Blume–Emery–Griffiths model on the edge-decorated honeycomb lattice, with J₁, J₂, K₁ and D

The infinite edge-decorated honeycomb lattice has sites (2,0), (0,2) of type A and (3,0), (1,1), (0,3) of type B, repeated with periods (2,2) and (−2,4), with metric R² = x² + xy + y². Each site has a spin S = 0 or ±1, and H = Σ J SᵢSⱼ + Σ K Sᵢ²Sⱼ² + Σ D Sᵢ², counting each pair once, with couplings labelled by symmetry class.

class | R² | example | pairs per site
1 | 1 | (2,0) to (1,1), A–B | 6/5
2 | 3 | (3,0) to (1,1), B–B | 6/5

Bound the ground-state energy per site, E₀, for (J₁, J₂, K₁, D) = (−3, 2, −2, 1), (8, 4, 6, −1) and (3, −1, 2, 1).

With spatial averages Q = ⟨S²⟩, C = ⟨SᵢSⱼ⟩ and X = ⟨Sᵢ²Sⱼ²⟩, the energy per site is E = (6/5)J₁C₁ + (6/5)J₂C₂ + (6/5)K₁X₁ + (2/5)DQ_A + (3/5)DQ_B. An inequality that holds in every state of a small cluster can be averaged over all the cluster's symmetry images. That makes it a linear constraint on these moments in any configuration, periodic or not. Below, a, b, c, … are the values on a cluster's sites, in order, and brackets give the classes of their pairs. Each step adds a constraint that the last optimum violates, and minimizes E again. The steps were picked from a wider search, with the final certificate known.

For (−3, 2, −2, 1), E = (2/5)Q_A + (3/5)Q_B − (18/5)C₁ + (12/5)C₂ − (12/5)X₁. Term by term, E ≥ −42/5 at the moments (Q_A, Q_B, C₁, C₂, X₁) = (0, 0, 1, −1, 1).
On the pair a (2,0), b (1,1) [types AB; in class 1], b² − a²b² ≥ 0 in all 3² states, so L₁ = Q_B − X₁ ≥ 0. It was −1 at the last optimum; now linear programming gives E ≥ −39/5 at (0, 1, 1, −1, 1).
On the sites of L₁, a² − a²b² ≥ 0 in all 3² states, so L₂ = Q_A − X₁ ≥ 0. It was −1; now E ≥ −37/5 at (1, 1, 1, −1, 1).
On the triangle a (2,0), b (3,0), c (1,1) [types ABB; ab, ac in class 1; bc in 2], 2a² + b² + c² − 2ab − 2ac + 2bc − a²b² − a²c² ≥ 0 in all 3³ states, so L₃ = Q_A + Q_B − 2C₁ + C₂ − X₁ ≥ 0. It was −2; now E ≥ −19/5 at (1, 1, 0, −1, 1).
On (2,−1), (3,0), (1,1) [types BBB; all pairs in class 2], ab + ac + bc ≥ −1 in all 3³ states, so L₄ = 1 + 3C₂ ≥ 0. It was −2; now E ≥ −17/5 at (1, 1, 1/3, −1/3, 1).
The certificate is E + 17/5 = (9/5)L₃ + (1/5)L₄ + (7/5)(1 − Q_A) + (6/5)(1 − Q_B) + (3/5)(1 − X₁), in which no term is negative. From above, a search of periodic cells suggests S = +1 where x − y ≡ 0 mod 6; otherwise S = −1 (5-site cell). Per cell SᵢSⱼ sums to 2 over 6 and −2 over 6 pairs, which matches the optimum, so E₀ = −17/5.
Relative to the ordering energy (a uniformly random configuration’s energy minus this one’s), −2/5 + 17/5 = 3, the gap went 167%, 147%, 133%, 13%, 0, and dropping one constraint reopens it to 80% (L₃) or 13% (L₄). For general couplings the multipliers are −3J₁/5 on L₃, (J₁ + 2J₂)/5 on L₄, (−3J₁ − 2D)/5 on (1 − Q_A), (−3J₁ − 3D)/5 on (1 − Q_B) and (3J₁ − 6K₁)/5 on (1 − X₁). Varying J₂ alone, the proof holds for J₂ ≥ 3/2. Below 3/2 the structure is beaten by S = −1 everywhere, with moments (1, 1, 1, 1, 1).

For (8, 4, 6, −1), E = −(2/5)Q_A − (3/5)Q_B + (48/5)C₁ + (24/5)C₂ + (36/5)X₁. With L₁ to L₄, E ≥ −61/5 at (1, 1, −1, −1/3, 0).
On the sites of L₁, ab + a²b² ≥ 0 in all 3² states, so L₅ = C₁ + X₁ ≥ 0. It was −1; now E ≥ −5 at (1, 1, −1, −1/3, 1).
On the sites of L₃, 2a² + b² + c² + 2ab + 2ac + 2bc − a²b² − a²c² ≥ 0 in all 3³ states, so L₆ = Q_A + Q_B + 2C₁ + C₂ − X₁ ≥ 0. It was −4/3; now E ≥ −59/15 at (1, 1, −5/9, −1/3, 5/9).
On the sites of L₁, −a² − b² + a²b² ≥ −1 in all 3² states, so L₇ = 1 − Q_A − Q_B + X₁ ≥ 0. It was −4/9; now E ≥ −47/15 at (1/3, 1, −1/3, −1/3, 1/3).
On the centred triangle a (2,−1), b (2,0), c (3,0), d (1,1) [types BABB; ab, bc, bd in 1; ac, ad, cd in 2], 3ab + 2ac + 2ad + 3bc + 3bd + 2cd + a²b² + b²c² + b²d² ≥ −2 in all 3⁴ states, so L₈ = 2 + 9C₁ + 6C₂ + 3X₁ ≥ 0. It was −2; now E ≥ −11/5 at (0, 1, 0, −1/3, 0).
The certificate is E + 11/5 = (12/5)L₅ + (2/5)L₇ + (4/5)L₈ + (1/5)(1 − Q_B) + 2X₁. Take S = −1 where x + 2y ≡ 0 mod 6; S = +1 for 3; otherwise S = 0 (5-site cell). Per cell SᵢSⱼ sums to 0 over 6 and −2 over 6 pairs, which matches the optimum, so E₀ = −11/5.
Relative to the ordering energy, 38/15 + 11/5 = 71/15, the gap went 211%, 59%, 37%, 20%, 0, and dropping one constraint reopens it to 45% (L₅), 8.5% (L₇) or 20% (L₈). In this structure (1,1) and its periodic copies can each change at no cost, and no two share a term, so the residual entropy is at least (1/5) ln 2 per site.

For (3, −1, 2, 1), E = (2/5)Q_A + (3/5)Q_B + (18/5)C₁ − (6/5)C₂ + (12/5)X₁. With L₁ to L₈, E ≥ −7/5 at (1, 1, −1, 1, 1).
The certificate is E + 7/5 = (3/5)L₁ + (2/5)L₂ + (17/5)L₅ + (1/5)(1 + C₁) + (6/5)(1 − C₂). Take S = −1 on type A and S = +1 on type B. Per cell SᵢSⱼ sums to −6 over 6 and 6 over 6 pairs, which matches the optimum, so E₀ = −7/5.
Relative to the ordering energy, 26/15 + 7/5 = 47/15, dropping one constraint reopens the gap to 6.4% (L₁), 3.2% (L₂) or 86% (L₅). As Q_B = 1 + L₁ + L₅ − (1 + C₁), and Q_B ≤ 1 always, any configuration within ε of E₀ has 1 − 5ε ≤ Q_B ≤ 1.

The searches whose results were kept took 0.2 s.